Sums of squares for a spin-½ chain with XX, XZ, ZX and X terms

Each site n ∈ ℤ has a spin ½, with Pauli matrices Xₙ, Yₙ, Zₙ, and

H = Σₙ [XₙXₙ₊₁ + XₙZₙ₊₁ + ZₙXₙ₊₁ − Xₙ].

Bound the ground-state energy per site, e, by writing H as a constant plus squares.

Bounds are rounded outwards (lower ones down, upper ones up), but values after ≈ are rounded to the nearest. Gaps come from the printed numbers.

Term by term, e ≥ −4. Anticommuting terms do better, with a term shared among its translates where that helps: (X₁Z₂ − X₂)² = 2 and (X₁X₂ + 0.5Z₁X₂ + 0.5Z₂X₃)² = 1.5, so e ≥ −√2 − √1.5 ≥ −2.639.

A square A†A has a nonnegative mean, and a Pauli string's lies in [−1, 1]. Write ≃ for equality once summed over translates.
A = 4 − 2X₂ + 2X₁X₂ + 3Z₂X₃ has A†A = 33 − 8X₁ − 16X₂ + 16X₁X₂ + 24Z₂X₃ ≃ 33 − 24X₁ + 16X₁X₂ + 24Z₁X₂.
B = 5 + 3X₁Z₂ + 2X₂X₃ + 3X₂Z₃ has B†B = 47 + 30X₁Z₂ + 20X₂X₃ + 30X₂Z₃ ≃ 47 + 20X₁X₂ + 60X₁Z₂.
The summand of H is then ≃ (1/24) A†A + (1/60) B†B − 259/120, so e ≥ −259/120 ≈ −2.1583.

A better choice:
C = 5 − X₂ − X₃ + 3X₁Z₂ + 2X₂X₃ + 2X₂Z₃ + X₂Z₃X₄ has C†C = 45 − 14X₂ − 14X₃ − 4Z₃ + 4X₄ + 30X₁Z₂ + 22X₂X₃ + 20X₂Z₃ − 2Z₃X₄ − 6X₁Z₂X₃ + 10X₂Z₃X₄ ≃ 45 − 24X₁ − 4Z₁ + 22X₁X₂ + 50X₁Z₂ − 2Z₁X₂ + 4X₁Z₂X₃.
D = 1 − 5X₁ − 2X₂ + X₁X₂ − X₁Z₂ + 3iY₁X₂ − 2X₁Z₂X₃ has D†D = 45 − 14X₁ − 6Z₁ − 14X₂ + 10Z₂ + 4X₃ + 22X₁X₂ − 2X₁Z₂ + 30Z₁X₂ + 20Z₂X₃ − 4X₁Z₂X₃ ≃ 45 − 24X₁ + 4Z₁ + 22X₁X₂ − 2X₁Z₂ + 50Z₁X₂ − 4X₁Z₂X₃.
The summand of H is then ≃ (1/48) C†C + (1/48) D†D − 15/8 + (1/12) X₁X₂, so e ≥ −15/8 − 1/12 = −47/24 ≈ −1.9583.

A better choice:
E = 11 − 4X₁ − 4X₂ + 6X₁X₂ + 5Z₁X₂ + 5Z₂X₃ has E†E = 239 − 136X₁ − 40Z₁ − 136X₂ + 164X₁X₂ + 110Z₁X₂ + 110Z₂X₃ − 40X₁Z₂X₃ ≃ 239 − 272X₁ − 40Z₁ + 164X₁X₂ + 220Z₁X₂ − 40X₁Z₂X₃.
F = 2 + 10X₂ + 3X₃ + 6Z₃ − 6iX₁Y₂ + X₂Z₃ + 4Z₃X₄ has F†F = 202 + 52X₂ + 12X₃ + 44Z₃ + 48X₄ + 120X₁Z₂ + 60X₂X₃ + 124X₂Z₃ + 16Z₃X₄ + 8X₂X₄ + 12X₁Z₂Z₃ + 80X₂Z₃X₄ ≃ 202 + 112X₁ + 44Z₁ + 60X₁X₂ + 244X₁Z₂ + 16Z₁X₂ + 8X₁X₃ + 80X₁Z₂X₃ + 12X₁Z₂Z₃.
G = 11 − 2X₃ + 3Z₃ + iX₁Y₂ + 6X₂Z₃ + 4X₃X₄ + 6X₃Z₄ has G†G = 223 + 36X₂ − 44X₃ + 66Z₃ − 16X₄ − 24Z₄ + 132X₂Z₃ + 88X₃X₄ + 132X₃Z₄ − 12X₁Z₂Z₃ ≃ 223 − 24X₁ + 42Z₁ + 88X₁X₂ + 264X₁Z₂ − 12X₁Z₂Z₃.
The summand of H is then ≃ 0.00432 E†E + 0.00199 F†F + 0.00195 G†G − 1.86931 − 0.00104 X₁ + 0.00334 Z₁ + 0.00052 X₁X₂ − 0.00036 X₁Z₂ + 0.01776 Z₁X₂ − 0.01592 X₁X₃ + 0.0136 X₁Z₂X₃ − 0.00048 X₁Z₂Z₃, so e ≥ −1.92233, after subtracting the sizes of the leftover strings.

Matrix-product states of bond dimension χ give e ≤ −1.775 (χ = 2) and −1.778 (χ = 4 to 32). From its unrounded means, the best has ⟨E†E⟩ = 8.6, ⟨F†F⟩ = 22.8 and ⟨G†G⟩ = 17.2. With their weights these contribute 0.037 + 0.045 + 0.034 = 0.116 to its excess of about 0.144 over −1.92233, and the leftover strings the rest. The best product state found has −1.6930, which puts the correlation energy at about 0.0850. Gaps to −1.778 below are fractions of that.

A semidefinite program finds the best squares built from all strings, of limited length, in a window of sites, with leftover terms of H bounded by their size:

most factors | most sites spanned | window | strings | e ≥ | gap | time
1 | 1 | 4 | 13 | −2.331 | 651% | 0.01 s
1 | 1 | 12 | 37 | −2.331 | 651% | 0.02 s
2 | 2 | 4 | 40 | −1.854 | 89% | 0.02 s
2 | 2 | 10 | 112 | −1.807 | 34% | 0.4 s
2 | 3 | 6 | 100 | −1.808 | 35% | 0.3 s
3 | 3 | 4 | 112 | −1.854 | 89% | 0.3 s
3 | 3 | 6 | 208 | −1.807 | 34% | 3 s
2 | 3 | 10 | 184 | −1.796 | 21% | 3 s

So −1.796 ≤ e ≤ −1.778. The lower bound comes from the row (2, 3, 10), by a separate certificate that is not printed. The row (2, 2, 10) falls from −1.807 to −1.819 when the squares may not use Yₙ anywhere, −1.817 without Xₙ, −1.812 without ZₙZₙ₊₁, −1.812 without Zₙ, −1.810 without ZₙXₙ₊₁, −1.810 without XₙZₙ₊₁, −1.810 without XₙXₙ₊₁ and −1.809 without the identity. Other strings, which it uses no more than these, were not tested.

uncertified mean | best row's optimum | trial state
XₙXₙ₊₁ | −0.400 | −0.416
XₙZₙ₊₁ | −0.577 | −0.563
ZₙXₙ₊₁ | −0.577 | −0.563
Xₙ | 0.243 | 0.237
Zₙ | −0.336 | −0.325
XₙXₙ₊₂ | 0.554 | 0.556
XₙZₙ₊₁Xₙ₊₂ | −0.338 | −0.325
XₙZₙ₊₁Zₙ₊₂ | 0.129 | 0.112